Lowest level of a polyomino of 13 squares with free, attractive and hard walls

· · A · ·
· B C D E
· F G H I
J K L M ·

In the union of these 13 unit squares, a particle has the energy ∫|∇ψ|² + ∮αψ², so that ∂ψ/∂n + αψ = 0 on the boundary. Here α = ∞ (hard, ψ = 0) along the top of B; α = −0.5 along the top of A; and α = 0 (free, or Neumann) on every other wall. Bound the lowest eigenvalue λ, in the continuum, and decide its sign. Then bound the probabilities of some well-occupied squares.

Bounds, including those on probabilities, are rounded outwards (lower ones down, upper ones up). Gaps and the probabilities' ranges come from the printed numbers.

Along a straight run of squares, the energy per unit probability is at least the lowest level of an interval with the same length and end coefficients.

direction | runs | length | α at the ends | level ≥
along x | A | 1 | 0, 0 | 0
along x | BCDE, FGHI, JKLM | 4 | 0, 0 | 0
along y | ACGL | 4 | −0.5, 0 | −0.2667
along y | BFK | 3 | 0, ∞ | 0.2741
along y | DHM | 3 | 0, 0 | 0
along y | EI | 2 | 0, 0 | 0
along y | J | 1 | 0, 0 | 0

No square's two runs are cheaper than A's, so slicing gives λ ≥ −0.2667.

From above, try a piecewise bilinear ψ with these corner values:

 ·  · 16 13  ·  ·
 ·  0  0 13 17 19
 ·  9 11 14 18 19
18 16 16 17 18 19
18 18 18 18 18  ·

Summed over A to M, ∫|∇ψ|² = (790 + 610 + 700 + 102 + 16 + 226 + 124 + 60 + 6 + 16 + 24 + 16 + 4)/6 = 449 and ∫ψ² = (4300 + 1204 + 3574 + 8700 + 11998 + 6196 + 7630 + 10128 + 12324 + 11032 + 10416 + 10720 + 11344)/36 = 6087/2. The integral of ψ² is 211 where α = −0.5. So λ ≤ 229/2029 ≤ 0.1129.

Hersch's method gives each shared edge its own number p, and adds p∫ψ² over that edge to the energy on one side and −p∫ψ² on the other, which changes nothing in total. Each square then separates into intervals with these Robin coefficients at their ends (α at walls), and λ is at least the lowest square's level. The table gives each interval's two coefficients and its ground state, with rounded constants and coordinates measured within the square, and adds up the exact levels, each rounded down.

square | x ends: ground state | y ends: ground state | level ≥
A | (0, 0): 1 | (0.93, −0.5): sinh(0.175y + 0.19) | −0.0307
B | (0, −1.35): cosh(1.49x) | (−0.13, ∞): sin(1.48(1−y)) | −2.2304 + 2.2004 = −0.0300
C | (1.35, 0.26): cos(1.11x − 0.88) | (0.06, −0.93): cosh(1.12y + 0.053) | 1.2358 − 1.2651 = −0.0293
D | (−0.26, 0.07): cosh(0.471(1−x) + 0.15) | (0.21, 0): cos(0.443(1−y)) | −0.2221 + 0.1960 = −0.0261
E | (−0.07, 0): cosh(0.268(1−x)) | (0.04, 0): cos(0.199(1−y)) | −0.0717 + 0.0394 = −0.0323
F | (0, −0.15): cosh(0.397x) | (0, 0.13): cos(0.353y) | −0.1579 + 0.1245 = −0.0334
G | (0.15, −0.13): sin(0.0223x + 0.15) | (0.03, −0.06): cosh(0.179y + 0.17) | 0.0004 − 0.0322 = −0.0318
H | (0.13, −0.01): cos(0.338x − 0.37) | (0.09, −0.21): cosh(0.380y + 0.24) | 0.1141 − 0.1447 = −0.0306
I | (0.01, 0): cos(0.0998(1−x)) | (0, −0.04): cosh(0.201y) | 0.0099 − 0.0406 = −0.0307
J | (0, −0.03): cosh(0.174x) | (0, 0): 1 | −0.0304
K | (0.03, −0.06): cosh(0.179x + 0.17) | (0, 0): 1 | −0.0322
L | (0.06, −0.06): exp(0.06x) | (0, −0.03): cosh(0.174y) | −0.0036 − 0.0304 = −0.0340
M | (0.06, 0): cos(0.243(1−x)) | (0, −0.09): cosh(0.305y) | 0.0588 − 0.0928 = −0.0340

Hence λ ≥ −0.0340, set by L and M. Subdividing tightens this. Each row below uses the optimal p on its grid for the lower bound, and Rayleigh–Ritz with piecewise biquadratic functions for the upper one. The best trial state's kinetic energy is 0.207. Graded parts grow as 1:3:5:… from both ends.

parts per side | numbers p | functions | lower | upper | gap/kinetic energy | time
1 | 17 | 68 | −0.0308 | 0.0828 | 55% | 8 ms
2 equal | 86 | 240 | −0.0028 | 0.0717 | 36% | 20 ms
4 graded | 380 | 896 | 0.0260 | 0.0593 | 16% | 40 ms
8 graded | 1592 | 3456 | 0.0398 | 0.0539 | 6.8% | 0.2 s
16 graded | 6512 | 13568 | 0.0459 | 0.0517 | 2.8% | 0.7 s

The attraction is too weak to pull λ below zero, which row 3 above is the first to prove.

Add a potential ±v where the ground state has probability P. As a trial state it gives λ(±v) ≤ λ ± vP, so with λ ≤ 0.0517, Hersch's lower bounds on λ(+v) and λ(−v) confine P.

place | v | λ(+v) ≥ | λ(−v) ≥ | proved range of P | best trial state
A | 0.1 | 0.0608 | 0.0200 | 9.1% to 31.7% | 17.9%
E | 0.5 | 0.0787 | −0.0196 | 5.4% to 14.3% | 9.4%
I | 0.5 | 0.0786 | −0.0161 | 5.3% to 13.6% | 9.2%
D | 0.5 | 0.0819 | −0.0057 | 6.0% to 11.5% | 8.7%